Bose–Hubbard model on the square lattice at fixed chemical potential: moment bootstrap

Each site of the infinite square lattice holds any number of bosons, n = b†b. A site has 4 neighbours.
H = −Σ_⟨ij⟩ (b_i†b_j + h.c.) + 10 Σ n_i(n_i − 1) − 14 Σ n_i.
Bound e, the lowest energy per site over all particle numbers.

Bounds and proved ranges are rounded outwards (lower ends down, upper ends up). Gaps come from the rounded bounds.

For a first lower bound, dropping (b_i − b_j)†(b_i − b_j) ≥ 0 from every bond leaves 10n(n − 1) − 18n on each site. For n = 0, 1, 2, … this convex function starts 0, −18, −16, 6, so e ≥ −18.

Trial states give the upper bounds −14.536 from a mean-field product with ⟨n⟩ = 1.20 and |⟨b⟩| = 0.77; −14.626 from a product of clusters of 4 sites.

The bootstrap works with the moments of a large periodic lattice's ground state, which stays a ground state when averaged over the space group, complex conjugation and the global phase. Let 1 be a neighbour of site 0, and average over the choices. Then
e = −14⟨n⟩ + 10⟨b†²b²⟩ − 4⟨b₀†b₁⟩.
Minimizing this under constraints that the ground state obeys gives a lower bound. For any operators O, the matrix ⟨O†O′⟩ is positive (positivity), and ⟨[H, O]⟩ = 0 (stationarity). As no O can lower the energy, the matrix G(O, O′) = ½⟨O†[H, O′] + O′†[H, O]⟩ is positive too (stability). For example,
G(b, b) = 14⟨n⟩ − 20⟨b†²b²⟩ + 4⟨b₀†b₁⟩
G(b†, b†) = −14 + 26⟨n⟩ + 20⟨b†²b²⟩ − 4⟨b₀†b₁⟩
G(n, n) = 4⟨b₀†b₁⟩
G(b², b²) = 8⟨b†²b²⟩ − 40⟨b†³b³⟩ + 8⟨b₀†²b₀b₁⟩
G(b†b², b†b²) = −6⟨b†²b²⟩ − 46⟨b†³b³⟩ − 20⟨b†⁴b⁴⟩ + 8⟨b₀†²b₀b₁⟩ + 4⟨b₀†³b₀²b₁⟩
G(b†², b†²) = −16 + 208⟨n⟩ + 232⟨b†²b²⟩ + 40⟨b†³b³⟩ − 16⟨b₀†b₁⟩ − 8⟨b₀†²b₀b₁⟩
G(b, b†b²) = −6⟨b†²b²⟩ − 20⟨b†³b³⟩ + 4⟨b₀†²b₀b₁⟩

The first rung is positivity for the operators 1, b₀², b₀³, and b, b† and n on site 0 and its 4 neighbours. Later rungs add stationarity and stability, which grow with the moments in use, and these groups of operators with their adjoints (not counting any that the first rung has):
hops (8 operators): b_i†b_j, n_j on bonds at site 0
far (40 operators): b within three steps
two-step (28 operators): b_i†b_k for two-step paths that contain site 0
cubics (42 operators): b_i, n_i b_i, n_i b_j, b_i†b_j² on the hops' bonds
pairs (17 operators): b_i², b_i b_j there
quartics (25 operators): b_i†²b_i², b_i†²b_i b_j, n_i n_j there
integers: ⟨O†(n₀ − m)(n₀ − m − 1)O′⟩ is positive, for m = 0…3 and O of degree 2 or less
Each dual certificate is checked in interval arithmetic. Its residual is controlled by a priori bounds ⟨b†ᵏbᵏ⟩ ≤ 1.9, 1.8, 0.84, 0.38, … for k = 1, 2, …, which follow from G(bᵏ, bᵏ) ≥ 0.

Each row keeps the earlier constraints. Where there was a choice, the first column shows the gap that each candidate would leave, and the best was taken. Gaps to −14.626 are relative to the size of the best trial state's hopping energy, which is 2.42.
gap if added | added | moments | largest matrix | e ≥ | gap | seconds (other candidates excluded)
– | first rung | 9 | 6 | −19.601 | 206% | 0.02
– | stationarity and stability | 14 | 6 | −19.601 | 206% | 0.03
hops 50%, far 206%, two-step 126%, cubics 70%, pairs 206%, quartics 110%, integers 139% | hops | 51 | 14 | −15.829 | 50% | 0.05
far 50%, two-step 39%, cubics 46%, pairs 49%, quartics 22%, integers 50% | quartics | 124 | 39 | −15.149 | 22% | 0.07
far 22%, two-step 18%, cubics 20%, pairs 22%, integers 21% | two-step | 254 | 67 | −15.050 | 18% | 0.2
far 17%, cubics 17%, pairs 18%, integers 17% | integers | 272 | 67 | −15.034 | 17% | 0.4
far 16%, cubics 16%, pairs 17% | cubics | 389 | 67 | −15.013 | 16% | 0.8
far 14%, pairs 16% | far | 592 | 67 | −14.972 | 14% | 2
– | pairs | 592 | 67 | −14.971 | 14% | 2
The last rung has 66 stationarity equations. Its gap is 42% without stability, 26% without quartics, 20% without hops, 16% without cubics, 16% without two-step, 16% without far, 15% without integers, 15% without stationarity and still 14% without pairs.

Some optimal moments of the first and last rungs follow. They are uncertified, and quantities at an optimum use their unrounded values. Extremizing a moment on the last rung, with the energy held below the best trial state's, proves a range for it. A dash marks a first-rung moment that isn't in e.
moment | first rung | last rung | proved range
⟨n⟩ | 1.40 | 1.21 | 1.03 to 1.34
⟨b†²b²⟩ | 0.56 | 0.48 | 0.12 to 0.75
⟨b₀†b₁⟩ | 1.40 | 0.69 | 0.31 to 0.90
⟨n₀n₁⟩ | – | 1.43 | 1.05 to 1.74
⟨b†³b³⟩ | – | 0.022 | 0.0005 to 0.052
At the last optimum, G(b, b†b²)² ≤ G(b, b) G(b†b², b†b²) reads 0.928² ≤ 10.2 × 1.04. The density is strictly between 1 and 2, which excludes a Mott insulator of integer filling. In all, −14.971 ≤ e ≤ −14.626. Fitted to the last rung's moments, the operator A ≈ b₀ + 3.35n₀b₀ − 0.66 Σ_j b_j + 0.2n₀ Σ_j b_j − 0.6 Σ_j n_j b_j has ⟨A†A⟩ = 0.032 before rounding, against 1.2 for its first term alone, so its square is a nearly tight constraint.

With stationarity, stability, hops, quartics and two-step added, at other chemical potentials:
coefficient of Σ n | e ≥ | trial state's e | ⟨n⟩
−4 | −4.82 | −4.37 | 0.70 to 1.03
−9 | −9.64 | −9.37 | 0.90 to 1.12
−19 | −22.06 | −21.44 | 1.28 to 1.79
−24 | −30.74 | −29.89 | 1.55 to 2.03